Two qubits with YY coupling, and two modes with bond and quadrature coupling

With Pauli matrices X, Y, Z and untruncated oscillators a and b, in units of a's quantum,
H = 1.5(Z₁ + Z₂) − 0.25Y₁Y₂ + a†a + 1.5b†b + 0.6Y₁Y₂(a + a†) + [0.5iY₂b† + h.c.].
Bound the ground energy E from below, by sums of squares and by constraints on the ground state's moments.

Bounds are rounded outwards (lower ones down, upper ones up). Gaps and percentages come from the printed numbers, unless stated otherwise.

H is real and commutes with Z₁Z₂(−1)^(b†b). A Ritz state with up to 6 quanta gives E ≤ −3.12540366, which is S ≈ 0.115 below the uncoupled level at −3.010. Dropping the squares A†A with A = 0.6Y₁Y₂ + a and 1.5A†A with A = (1/3)iY₂ + b leaves −79/150 + 1.5(Z₁ + Z₂) − 0.25Y₁Y₂, so E ≥ −3.5371, a gap of 3.6 S.

Any other squares A†A may be dropped too, if what remains acts on the qubits alone. Letting A combine a, a†, b, b† and qubit operators of the same symmetry gives −3.1278, closing 99% of that gap. No single further pair of terms, a Pauli operator times a lowering and a raising operator, gains much.

Pruned and rounded, such a certificate is H = R + Σ Qᵢⱼvᵢ†vⱼ, with Q positive semidefinite and given by its lower triangle:
v = (Z₁, X₁X₂, iX₁Y₂, Y₁Y₂, a, a†),
Q = [0.015; −0.049, 0.184; 0.125, −0.46, 1.416; 0.075, −0.274, 0.996, 0.778; −0.024, 0.09, 0.25, 0.437, 0.952; 0.024, −0.09, 0.25, 0.163, 0, 0.048].
v = (X₂, iY₂, Z₁X₂, iZ₁Y₂, b, b†),
Q = [0.174; −0.195, 0.298; −0.134, 0.152, 0.106; 0.123, −0.112, −0.095, 0.1; −0.081, 0.416, 0.063, 0.061, 1.458; 0.081, −0.084, −0.063, 0.061, 0, 0.042].
Expanding reproduces H's terms with oscillators, here up to adjoints:
iY₂b: −0.416 − 0.084 = −0.5
Y₁Y₂a: 0.437 + 0.163 = 0.6
a†a: 0.952 + 0.048 = 1
b†b: 1.458 + 0.042 = 1.5
Z₁a: −0.024 + 0.024 = 0
X₂b: −0.081 + 0.081 = 0
X₁X₂a: 0.09 − 0.09 = 0
iX₁Y₂a: −0.25 + 0.25 = 0
Z₁X₂b: 0.063 − 0.063 = 0
iZ₁Y₂b: −0.061 + 0.061 = 0
What remains is R = −3.161 + 0.002Z₁Z₂, whose lowest eigenvalue gives E ≥ −3.163. This short version closes 91% of the first gap.

Allowing every A that is linear in the oscillators is the same as minimizing ⟨H⟩ over moments of degree 2 with all ⟨A†A⟩ ≥ 0, and gives −3.125462. An eigenstate also has ⟨[H, O]⟩ = 0, which that optimum violates. Of the most violated cases, these four gain most, with shares from unrounded bounds:
[H, Y₁Y₂b²] = −iY₁b − 3i(X₁Y₂b² + Y₁X₂b²) − 3Y₁Y₂b² has the mean −0.0020. Imposed alone, it closes under 1% of what is left.
[H, Y₁Y₂a²] = −1.2a − 3i(X₁Y₂a² + Y₁X₂a²) − 2Y₁Y₂a² has the mean 8.5e-4. Imposed alone, it closes under 1% of what is left.
[H, Y₁Y₂a] = −0.6 − 3i(X₁Y₂a + Y₁X₂a) − Y₁Y₂a has the mean 4.7e-4. Imposed alone, it closes under 1% of what is left.
[H, X₁X₂a] = 0.6Z₁Z₂ − X₁X₂a + 3i(X₁Y₂a + Y₁X₂a) − X₁Z₂ab + X₁Z₂b†a has the mean −4.5e-4. Imposed alone, it closes under 1% of what is left.
A ground state has ⟨O†[H, O]⟩ ≥ 0 as well, since O cannot lower its energy. The cases that limit the fourth moments are
O = a²: ⟨1.2Y₁Y₂a†²a + 2a†²a²⟩ ≤ 0.
O = ab: ⟨0.5iY₂a†b†a + 0.6Y₁Y₂a†b†b + 2.5a†b†ab⟩ ≤ 0.
O = b²: ⟨iY₂b†²b + 3b†²b²⟩ ≤ 0.

In the table O runs over the products whose commutator fits the degree, and ⟨Oᵢ†[H, Oⱼ]⟩ is a positive matrix.
constraints | moments | lower bound | gap/S | time
degree 2: squares | 65 | −3.125462 | 5.1e-4 | 20 ms
and [H, O] | 65 | −3.125429 | 2.2e-4 | 30 ms
and O†[H, O] | 65 | −3.125428 | 2.1e-4 | 60 ms
degree 4: squares alone | 291 | −3.125462 | 5.1e-4 | 0.2 s
and O†[H, O] for O = a², ab, b² | 291 | −3.12540378 | 1.0e-6 | 0.2 s
and [H, O] | 291 | −3.12540373 | 6.1e-7 | 0.3 s
and O†[H, O] | 291 | −3.12540368* | 1.7e-7 | 0.7 s
*Proved, but the solver was too inaccurate to tell whether these constraints give more.
Squares of degree 4 alone gain nothing, as their quartic terms cannot cancel. The solver's residuals are bounded with the ground state's ‖aᵏψ‖ ≤ 0.6ᵏ and ‖bᵏψ‖ ≤ (1/3)ᵏ, which follow from taking those powers for O. Maximizing ⟨H⟩ under the last row's constraints gives E ≤ −3.1254036 with no trial state.

With ⟨H⟩ held below the Ritz bound, the sixth row encloses these moments of the equal mixture of ground states:
moment | first row's optimum (uncertified) | proved
⟨Z₁⟩ | −0.977 | [−0.9776, −0.9775]
⟨Z₂⟩ | −0.952 | [−0.9525, −0.9524]
⟨Y₁Y₂⟩ | 0.105 | [0.1054, 0.1055]
⟨iY₂b⟩ | 0.121 | [0.1205, 0.1206]
⟨Y₁Y₂a⟩ | −0.102 | [−0.1018, −0.1017]
⟨a²⟩ | 0.061 | [0.0610, 0.0611]
⟨a†a⟩ | 0.016 | [0.0155, 0.0156]
⟨b†b⟩ | 0.015 | [0.0153, 0.0154]